Ground-state phase diagram of the hard-core lattice gas on the honeycomb lattice

The infinite honeycomb lattice consists of the integer points (x, y) with x − y not divisible by 3, with metric R² = x² + xy + y². Each site has an occupation n = 0 or 1, and H = Σ V nᵢnⱼ − Σ μ nᵢ, counting each pair once, with couplings labelled by symmetry class. No two particles may form a pair of class 1, 2, 3 or 4.

class | R² | example | pairs per site
1 | 1 | (1,0) to (0,1) | 3/2
2 | 3 | (2,0) to (0,1) | 3
3 | 4 | (−1,0) to (1,0) | 3/2
4 | 7 | (−2,0) to (0,1) | 3
5 | 9 | (−2,0) to (1,0) | 3
6 | 12 | (−2,0) to (0,2) | 3

Bound the ground-state energy per site, E₀, for all real V₅, V₆ and μ.

With spatial averages θ = ⟨n⟩ and P = ⟨nᵢnⱼ⟩, the energy per site is E = −μθ + 3V₅P₅ + 3V₆P₆. An inequality that holds in every state of a small cluster can be averaged over all the cluster's symmetry images. That makes it a linear constraint on these moments in any configuration, periodic or not. Below, a, b, c, … are the values on a cluster's sites, in order, and brackets give the classes of their pairs.

On the right triangle a (1,0), b (4,0), c (0,2) [ac excluded; ab in class 5; bc in 6], the integer N = a−b+c has ⟨N⟩ = θ and ⟨N²⟩ = 3θ − 2P₅ − 2P₆, so N(N−1) ≥ 0 gives L₁ = θ − P₅ − P₆ ≥ 0.
On the 9-site cluster a (0,−1), b (1,−1), c (−1,0), d (1,0), e (2,0), f (−1,1), g (0,1), k (−2,2), l (0,2) [ab, ac, ad, ae, af, ag, ak, bc, bd, be, bf, bg, bl, cd, cf, cg, ck, cl, de, df, dg, dk, dl, ef, eg, el, fg, fk, fl, gk, gl, kl excluded; al, bk, ce in 5; ek in 6], N = a+b+c+d+e+f+g+k+l has ⟨N⟩ = 9θ and ⟨N²⟩ = 9θ + 6P₅ + 2P₆, so (N−1)(N−2) ≥ 0 gives L₂ = 1 − 9θ + 3P₅ + P₆ ≥ 0.
On a (2,−2), b (0,−1), c (1,−1), d (3,−1), e (−1,0), f (1,0), g (2,0), k (−1,1), l (0,1), m (2,1), o (0,2), p (1,2), add these lines, whose means follow the arrows:
  −(a + b + c + d + f + g + k + l + m + o) → −10θ
  ak + am + bd + bo + do + km → 6P₅
  ao + bm + dk − ep → 2P₆
Over 31 allowed states the least sum is −1, so L₃ = 1 − 10θ + 6P₅ + 2P₆ ≥ 0.
On a (2,−2), b (3,−2), c (0,−1), d (1,−1), e (3,−1), f (4,−1), g (1,0), k (2,0), l (4,0), m (−1,1), o (0,1), p (2,1), r (3,1), s (0,2), t (1,2), u (3,2), v (1,3), add:
  −(d + e + g + k + m + o + p + r + s + t + v) → −11θ
  bo + cs + dt + es + ft + gv + mp + or + su → 9P₅
  dr + em + ev + mv → 4P₆
  dv + mr − (bu + cf) → 0, in a further class 8, with R² = 16
  cv + mu − (au + cl) → 0, in a further class 10, with R² = 21
Over 105 allowed states the least sum is −1, so L₄ = 1 − 11θ + 9P₅ + 4P₆ ≥ 0.

These, with the obvious P₅ ≥ 0 and P₆ ≥ 0, enclose a polytope with 6 vertices. As E is linear, its least value at a vertex bounds E₀ from below.

vertex | k with Lₖ = 0 | θ | P₅ | P₆ | E
I | 1 | 0 | 0 | 0 | 0
II | 1, 2 | 1/6 | 1/6 | 0 | (3V₅ − μ)/6
III | 1, 2, 3 | 1/8 | 0 | 1/8 | (3V₆ − μ)/8
IV | 2, 3, 4 | 1/8 | 1/24 | 0 | (V₅ − μ)/8
V | 4 | 1/11 | 0 | 0 | −μ/11
VI | 3, 4 | 1/9 | 0 | 1/18 | (3V₆ − 2μ)/18

Periodic structures realize these:
I: the empty lattice.
II: particles only at (1,0), with periods (3,0), (0,3) (6-site √3×√3 cell).
III: particles only at (0,1), with periods (2,2), (−2,4) (8-site 2×2 cell).
IV: particles only where 7x − y ≡ 1, 5 mod 24 (16-site cell).
V: particles only where 4x − y ≡ 1, 17 mod 33 (22-site cell).

No structure was found for VI, so the bounds do not meet everywhere. At μ = 63, V₅ = 16, V₆ = 6, for example, VI and IV give −6 ≤ E₀ ≤ −47/8, a gap of 2.1% of the range of the realized vertices' energies, −47/8 to 0. A structure found away from the vertices narrows this gap. A realized vertex is a ground state wherever no adjacent vertex (in brackets) is lower:
I: 3V₅ ≥ μ (II), 3V₆ ≥ μ (III), μ ≤ 0 (V).
II: μ ≥ 3V₅ (I), 9V₆ + μ ≥ 12V₅ (III), μ ≥ 9V₅ (IV).
III: μ ≥ 3V₆ (I), 12V₅ ≥ 9V₆ + μ (II), V₅ ≥ 3V₆ (IV), μ ≥ 15V₆ (VI).
IV: 9V₅ ≥ μ (II), 3V₆ ≥ V₅ (III), 3μ ≥ 11V₅ (V), 12V₆ + μ ≥ 9V₅ (VI).
V: μ ≥ 0 (I), 11V₅ ≥ 3μ (IV), 33V₆ ≥ 4μ (VI).

The last table starts from the box in which each moment has its own range, and admits the Lₖ by cluster size. It counts the region's vertices and those that a structure realizes. The searches whose results were kept took 0.1 s, with candidate clusters and inequalities already listed.

inequalities | vertices | realized | relative volume
none | 8 | 1 | 2680
up to 3 sites | 4 | 1 | 447
up to 9 sites | 4 | 3 | 1.04
up to 12 sites | 5 | 4 | 1.01
up to 17 sites | 6 | 5 | 1.00